Order of two Bloch levels at Γ in a hexagonal lattice with space group P3̄m1

A particle in the infinite continuum has H = −∇² + V, with

V = 0.2 C₁ − 0.1 C₂
C₁ = cos z
C₂ = cos(x − z) + cos(y + z) + cos(x − y + z)

The coordinates are the phases bᵢ·r of the cell's reciprocal basis, so ∇² = ∂x² + ∂x∂y + ∂y² + 1.5∂z², with energies in units of ħ²b₁²/2m. Reciprocal vectors G = (h, j, l) have integer entries, and |G|² = h² + hj + j² + 1.5l².

At Bloch vector k = (0, 0, 0), sector A is even under (x, y, z) → (−x + y, y, z), and odd under (y, −x + y, −z). Sector B is even under (x − y, −y, −z), and odd under (−x + y, y, z). Bound their lowest levels, E_A and E_B, and Δ = E_B − E_A.

Bounds are rounded outwards (lower ones down, upper ones up). Percentages and bounds on Δ come from the printed numbers.

Term by term V ≥ −(0.2×1 + 0.1×3) = −0.5, and subdividing the cell proves V ≥ v = −0.436.

Sector A has symmetrized waves of kinetic energy 1, 1.5, 2.5, …, of which ten are needed.

function | kinetic energy t | mean square
f₁ = sin x − sin y − sin(x − y) | 1 | 3/2
f₂ = sin z | 1.5 | 1/2
f₃ = sin(x + z) − sin(y − z) − sin(x − y − z) | 2.5 | 3/2
f₄ = sin(x − z) − sin(y + z) − sin(x − y + z) | 2.5 | 3/2
f₅ = sin 2x − sin 2y − sin(2x − 2y) | 4 | 3/2
f₆ = [cos(2x − y) + cos(x − 2y) + cos(x + y)] sin z | 4.5 | 3/4
f₇ = sin(2x − z) − sin(2y + z) − sin(2x − 2y + z) | 5.5 | 3/2
f₈ = sin 2z | 6 | 1/2
f₉ = sin(x + 2z) − sin(y − 2z) − sin(x − y − 2z) | 7 | 3/2
f₁₀ = [cos(2x − y) + cos(x − 2y) + cos(x + y)] sin 2z | 9 | 3/4

C₁f₁ = (1/2) f₃ + (1/2) f₄
C₂f₁ = (3/2) f₂ − f₃ + f₆ + (1/2) f₇
Vf₁ = −0.15 f₂ + 0.2 f₃ + 0.1 f₄ − 0.1 f₆ − 0.05 f₇
C₁f₃ = (1/2) f₁ + (1/2) f₉
C₂f₃ = −f₁ + (1/2) f₅ + (3/2) f₈ + f₁₀
Vf₃ = 0.2 f₁ − 0.05 f₅ − 0.15 f₈ + 0.1 f₉ − 0.1 f₁₀

So f₁ has energy θ = 1, and squared couplings (after normalization) w₂ = 0.15²/3 = 0.0075, w₃ = 0.2² = 0.04, w₄ = 0.1² = 0.01, w₆ = 0.1²/2 = 0.005 and w₇ = 0.05² = 0.0025. Orthogonal to f₁ and f₃, H ≥ t + v ≥ 1.5 − 0.436 = 1.064. So E = 0.9138 is a lower bound if the Schur complement of H − E on f₁ and f₃ is nonnegative. Each other function lowers that by at most the product of its couplings over t + v − E, which leaves 3/2 × [[a, b], [b, c]], with
a = 0.0862 − 0.0075/0.1502 − 0.01/1.1502 − 0.005/3.1502 − 0.0025/4.1502 ≥ 0.02538
c = 1.5862 − 0.0025/2.6502 − 0.0075/4.6502 − 0.01/5.6502 − 0.005/7.6502 ≥ 1.58122
b = 0.2
As a > 0 and ac ≥ b², E_A ≥ 0.9138. From above, f₁ + u f₃ has energy (1 + 0.4 u + 2.5 u²)/(1 + u²), and u = −0.13 gives E_A ≤ 0.9738.

Sector B starts at t = 1, 2.5, 2.5, …, of which eleven are needed.

function | t | mean square
g₁ = sin x + sin(x − y) | 1 | 1
g₂ = sin(x + z) + sin(x − y − z) | 2.5 | 1
g₃ = sin(x − z) + sin(x − y + z) | 2.5 | 1
g₄ = sin(2x − y) | 3 | 1/2
g₅ = sin(x − 2y) + sin(x + y) | 3 | 1
g₆ = sin(2x − y) cos z | 4.5 | 1/4
g₇ = sin(x − 2y − z) + sin(x + y + z) | 4.5 | 1
g₈ = sin(2x − z) + sin(2x − 2y + z) | 5.5 | 1
g₉ = sin(x + 2z) + sin(x − y − 2z) | 7 | 1
g₁₀ = sin(x − 2z) + sin(x − y + 2z) | 7 | 1
g₁₁ = sin(2x − 2z) + sin(2x − 2y + 2z) | 10 | 1

C₁g₁ = (1/2) g₂ + (1/2) g₃
C₂g₁ = (1/2) g₂ + g₆ + (1/2) g₇ + (1/2) g₈
Vg₁ = 0.05 g₂ + 0.1 g₃ − 0.1 g₆ − 0.05 g₇ − 0.05 g₈
C₁g₃ = (1/2) g₁ + (1/2) g₁₀
C₂g₃ = g₄ + (1/2) g₅ + (1/2) g₉ + (1/2) g₁₁
Vg₃ = 0.1 g₁ − 0.1 g₄ − 0.05 g₅ − 0.05 g₉ + 0.1 g₁₀ − 0.05 g₁₁

Here θ = 1, and w₂ = 0.05² = 0.0025, w₃ = 0.1² = 0.01, w₆ = 0.1²/4 = 0.0025, w₇ = 0.05² = 0.0025 and w₈ = 0.05² = 0.0025. Keeping g₁ and g₃, with E = 0.9887 below 2.5 − 0.436:
a = 0.0113 − 0.0025/1.0753 − 0.005/3.0753 − 0.0025/4.0753 ≥ 0.00673
c = 1.5113 − 0.0075/1.5753 − 0.0125/5.5753 − 0.0025/8.5753 ≥ 1.504
b = 0.1
As a > 0 and ac ≥ b², E_B ≥ 0.9887. From above, g₁ + u g₃ has energy (1 + 0.2 u + 2.5 u²)/(1 + u²), and u = −0.066 gives E_B ≤ 0.9934.

So far 0.0149 ≤ Δ ≤ 0.0796, which already puts A lower. Now let P project on a sector's n functions of least kinetic energy, listed above or not. Ritz's upper bound ignores the rest. Schur's lower bound keeps the couplings to them, but lowers V to −0.436 among them. Aronszajn's lowers W = V + 0.436 ≥ 0 to WP(PWP)⁻¹PW, and also bounds the second level, which Temple's inequality needs.

sector | n | Ritz (upper) | Schur | Aronszajn | Temple | (upper − best lower)/splitting | time
A | 1 | 1.000 | 0.906 | 0.919 | 0.436 | 214% | 4 ms
A | 4 | 0.9540 | 0.9515 | 0.9515 | 0.9387 | 6.6% | 4 ms
A | 9 | 0.951889 | 0.951790 | 0.951792 | 0.950824 | 0.26% | 4 ms
A | 20 | 0.95179744 | 0.95179722 | 0.95179723 | 0.95179278 | 0.00055% | 6 ms
B | 1 | 1.000 | 0.986 | 0.986 | 0.981 | 37% | 4 ms
B | 3 | 0.9918 | 0.9894 | 0.9894 | 0.9865 | 6.3% | 4 ms
B | 9 | 0.99027 | 0.98963 | 0.98964 | 0.98853 | 1.7% | 4 ms
B | 22 | 0.9897002 | 0.9896954 | 0.9896954 | 0.9896740 | 0.013% | 5 ms
B | 52 | 0.98969569 | 0.98969565 | 0.98969565 | 0.98969546 | 0.00011% | 8 ms

Hence 0.03789821 ≤ Δ ≤ 0.03789846, and A is lower. Among all the levels at this k (uncertified), E_A is band 2 and E_B is shared by bands 6 and 7.

First-order perturbation theory gives Δ = 0, missing the splitting. Second order gives 1 − 0.0075/0.5 − 0.05/1.5 − 0.005/3.5 − 0.0025/4.5 ≈ 0.9496825 for A, which is provably too low, by about 5.6% of |Δ|. For B it gives 1 − 0.0125/1.5 − 0.005/3.5 − 0.0025/4.5 ≈ 0.9896825, which is provably too low, by about 0.035% of |Δ|.

Against E_B ≈ 0.9896957, at n = 9 the Ritz value, 0.9902619, is 0.0005662 too high and the Schur bound, 0.9896366, is 0.0000591 too low. The omitted part of the state has mean kinetic energy 5.54 and mean potential −0.01 (uncertified), where the bound assumes −0.436. Giving every omitted function the least of their kinetic energies, 5.5, makes the Schur bound 0.9896289, which multiplies its error by 1.1. Using the floor −0.5 instead makes the Schur bound 0.9896266, which multiplies its error by 1.2.